The anatomy of a DQG certificate for HSCl⁺ with Cl–S–H at 165°, (9e, 7o)

The model geometry is Cs, with these bond lengths in Å: S–Cl 1.95; S–H 1.37. Angle: H–S–Cl 98°. From there the angle Cl–S–H is set to 165°. H is the Coulomb Hamiltonian of 9 electrons in the 7 natural orbitals of a ²A″ CASSCF/def2-SVP solution, with 12 inner orbitals (10 a′, 2 a″) kept full. This finite model is defined by its integrals in double precision, and its lower bounds say nothing about the continuum.

Orbitals (Cs labels; main atomic weights):
1 (a′): mixed; S 3s 37%, Cl 3p 33%, Cl 3s 16%
2 (a″): π(S–Cl); Cl 3p 82%, S 3p 17%
3 (a′): σ(S–H); S 3p 51%, H 1s 32%
4 (a′): σ(S–Cl); S 3p 52%, Cl 3p 38%
5 (a″): π*(S–Cl); S 3p 83%, Cl 3p 17%
6 (a′): σ*(S–Cl, S–H); Cl 3p 36%, H 1s 20%, S 3p 19%
7 (a′): σ*(S–Cl, S–H); S 3p 40%, H 1s 35%

The determinant Φ with occupations |2222100⟩ and unpaired spins up lies at −856.8514 hartree. E is H's lowest doublet eigenvalue, in millihartree (mEh) from there, and −E will be called the correlation energy. Which spin and symmetry blocks of the D, Q and G conditions carry the lower bound, and which squares hold its slack?

Energy bounds are rounded outwards (lower ones down, upper ones up). The gaps and percentages that follow come from the printed numbers, except the channels' shares in Φ and Ψ, which are rounded to add up to 100%.

⟨H⟩ is linear in the one- and two-electron density matrices (the moments), so its minimum under conditions that every state obeys is a lower bound, here certified in interval arithmetic. The minimizing moments are called the optimum. With annihilators a, occupations n = a†a and their total N, ⟨B†B⟩ ≥ 0 for any linear combination B of monomials aa (D), a†a† (Q) or a†a (G). For aaa (T1) or a†aa (T2), the three-electron terms cancel in ⟨B†B + BB†⟩ ≥ 0. T2′ is ⟨B†B + CC†⟩ ≥ 0, where C is of type a†aa and B adds single annihilators to it. The moments are averaged over the doublet (Φ's and Ψ's below, too), and obey the sum rules ⟨S²⟩ = 3/4 and ⟨X(N − 9)⟩ = 0 for X = 1 or a†a. So the 9 electrons form 12 singlet and 24 triplet pairs, and the 5 holes 4 and 6. The singlet operators are P(p,q) = (a_p↑a_q↓ + a_q↑a_p↓)/√2, P(p,p) = a_p↑a_p↓ and C(p,q) = (a†_p↑a_q↑ + a†_p↓a_q↓)/√2, and the triplets are represented by R(p,q) = a_p↑a_q↑ and M(p,q) = a†_p↑a_q↓. Each condition thus splits into a singlet and a triplet channel, which are matrices with a row for each operator.

Full CI (240 ²A″ functions) gives a state Ψ with the leading weights |2222100⟩ 0.932, |2220120⟩ 0.017, |2121210⟩ 0.011, |2202120⟩ 0.0096, |2202111⟩ 0.0047, |2211111⟩ 0.0041 and occupations 1.995, 1.981, 1.954, 1.938, 1.016, 0.091, 0.024. Ψ proves E ≤ −60.633 and is numerically exact, so a lower bound's gap to that is its own slack. DQG gives E ≥ −71.82 in 0.1 s, a gap of 11.187 mEh, or 18% of the correlation energy.

The multipliers found write H − L = Σ w B†B, with L the bound and w ≥ 0 in mEh, up to the sum rules and the spin average. So in Φ the squares add up to −L = 71.82 mEh. These are the largest, with the leading terms of each normalized B (all such details are uncertified).
block | terms of B that annihilate Φ | its other terms | w | ⟨B†B⟩ in Φ | product
G singlet A′ | 0.47 C(6,7) − 0.40 C(4,6) − 0.38 C(3,6) + … | 0.30 C(3,3) − 0.19 C(2,2) + 0.12 C(5,2) − 0.10 C(4,4) − 0.09 C(6,4) + … | 995 | 0.021 | 20.9
G singlet A′ | 0.63 C(3,7) − 0.34 C(4,6) + 0.29 C(4,7) + … | −0.18 C(3,3) + 0.16 C(5,5) − 0.10 C(6,4) + 0.09 C(7,3) + 0.08 C(4,4) + … | 506 | 0.027 | 13.7
G triplet A′ | 0.69 M(3,7) − 0.41 M(1,6) + 0.41 M(3,6) + … | −0.08 M(6,3) − 0.07 M(5,5) − 0.07 M(7,3) + 0.04 M(6,4) − 0.02 M(5,2) + … | 725 | 0.017 | 12.3
D singlet A′ | 0.63 P(7,7) + 0.54 P(6,6) + 0.43 P(6,7) + … | 0.13 P(3,3) + 0.08 P(4,4) − 0.03 P(3,4) + 0.03 P(2,5) + 0.02 P(1,1) + … | 172 | 0.025 | 4.30
That is 71% of the sum.

In Ψ they add up to the gap, and the bound would be exact if every B annihilated Ψ. These are the largest there.
block | terms of B that annihilate Φ | its other terms | w | ⟨B†B⟩ in Ψ | product
G singlet A′ | 0.47 C(6,7) − 0.40 C(4,6) − 0.38 C(3,6) + … | 0.30 C(3,3) − 0.19 C(2,2) + 0.12 C(5,2) − 0.10 C(4,4) − 0.09 C(6,4) + … | 995 | 0.0011 | 1.09
G triplet A′ | 0.66 M(7,7) + 0.40 M(1,1) + 0.35 M(4,6) + … | −0.05 M(6,4) + 0.04 M(5,5) + 0.01 M(6,3) + 0.01 M(5,2) + … | 379 | 0.0027 | 1.02
G singlet A″ | 0.57 C(1,5) − 0.53 C(5,6) − 0.38 C(2,6) + … | −0.11 C(6,5) + 0.08 C(5,4) + 0.05 C(5,1) − 0.03 C(5,3) − 0.03 C(7,5) + … | 115 | 0.0072 | 0.828
G triplet A′ | 0.69 M(3,7) − 0.41 M(1,6) + 0.41 M(3,6) + … | −0.08 M(6,3) − 0.07 M(5,5) − 0.07 M(7,3) + 0.04 M(6,4) − 0.02 M(5,2) + … | 725 | 0.0011 | 0.798
That is 33% of the sum.

Each channel's share of those two sums, over all its squares before rounding, and the bound without it:
channel | rows | in Φ | in Ψ | E ≥ without it | factor on the gap
D singlet | 28 | 7% | 4% | −74.84 | ×1.27
D triplet | 21 | < 1% | 3% | −71.86 | ×1.00
Q singlet | 28 | 14% | 19% | −96.9 | ×3.24
Q triplet | 21 | 1% | 12% | −76.23 | ×1.39
G singlet | 49 | 54% | 35% | −194.9 | ×12.0
G triplet | 49 | 24% | 27% | −79.62 | ×1.70

Without the G singlet, the optimum violates G, for example on orbitals 6, 7 [σ*(S–Cl, S–H)]. For B = a†₆↑a₇↑, B†B = (1−n₆↑)n₇↑ = n₇↑ − n₆↑n₇↑ has the mean 0.011 in Ψ, but −0.012 in that optimum.

Without the Q singlet, the optimum violates Q, for example on orbitals 2 [π(S–Cl)] and 5 [π*(S–Cl)]. Take B₁ = a†₂↑a†₂↓ and B₂ = a†₅↑a†₅↓.
rounded mean of | Ψ | optimum
B₁†B₁ = (1−n₂↑)(1−n₂↓) = 1 − n₂↑ − n₂↓ + n₂↑n₂↓ | 0.001 | −0.016
B₂†B₂ = (1−n₅↑)(1−n₅↓) = 1 − n₅↑ − n₅↓ + n₅↑n₅↓ | 0.000 | −0.021
B₁†B₂ = a₂↓a₂↑a†₅↑a†₅↓ = a†₅↑a†₅↓a₂↓a₂↑ | 0.000 | −0.112
The last column's −0.021 for B₂ is already impossible, and the cross term makes it worse. For B = B₁ + B₂, ⟨B†B⟩ = −0.016 − 0.021 − 2×0.112 = −0.261, against 0.001 in Ψ.

Without the G triplet, the optimum violates G, for example on orbital 7 [σ*(S–Cl, S–H)]. For B = a†₇↑a₇↓, B†B = (1−n₇↑)n₇↓ = n₇↓ − n₇↑n₇↓ has the mean 0.009 in Ψ, but −0.004 in that optimum.

Without the Q triplet, the optimum violates Q, for example on orbitals 4 [σ(S–Cl)] and 6 [σ*(S–Cl, S–H)]. For B = a†₄↑a†₆↑, B†B = (1−n₄↑)(1−n₆↑) = 1 − n₄↑ − n₆↑ + n₄↑n₆↑ has the mean 0.005 in Ψ, but −0.008 in that optimum.

Without the D singlet, the optimum violates D, for example on orbitals 5 [π*(S–Cl)] and 6 [σ*(S–Cl, S–H)]. Take B₁ = a₆↓a₆↑ and B₂ = a₅↓a₅↑.
rounded mean of | Ψ | optimum
B₁†B₁ = n₆↑n₆↓ | 0.030 | 0.019
B₂†B₂ = n₅↑n₅↓ | 0.017 | 0.009
B₁†B₂ = a†₆↑a†₆↓a₅↓a₅↑ | 0.000 | −0.077
In the last column the cross term's size exceeds the Cauchy–Schwarz limit √(0.019×0.009) = 0.013. For B = B₁ + B₂, ⟨B†B⟩ = 0.019 + 0.009 − 2×0.077 = −0.126, against 0.047 in Ψ.

Dropping a single symmetry block of G gives these lower bounds, and factors on the gap.
symmetry | rows | singlet | triplet
A′ | 29 | −191.2 (×11.7) | −79.41 (×1.68)
A″ | 20 | −73.48 (×1.15) | −72.39 (×1.05)

Adding three-index channels to DQG, one at a time:
added | rows | E ≥ | gap closed | seconds
T1 doublet | 112 | −67.90 | 35% | 0.2
T1 quartet | 35 | −70.45 | 12% | 0.1
T2′ doublet | 350 | −61.274 | 94% | 1.0
T2′ quartet | 147 | −66.68 | 46% | 0.2
all four | 644 | −61.270 | 94% | 1.2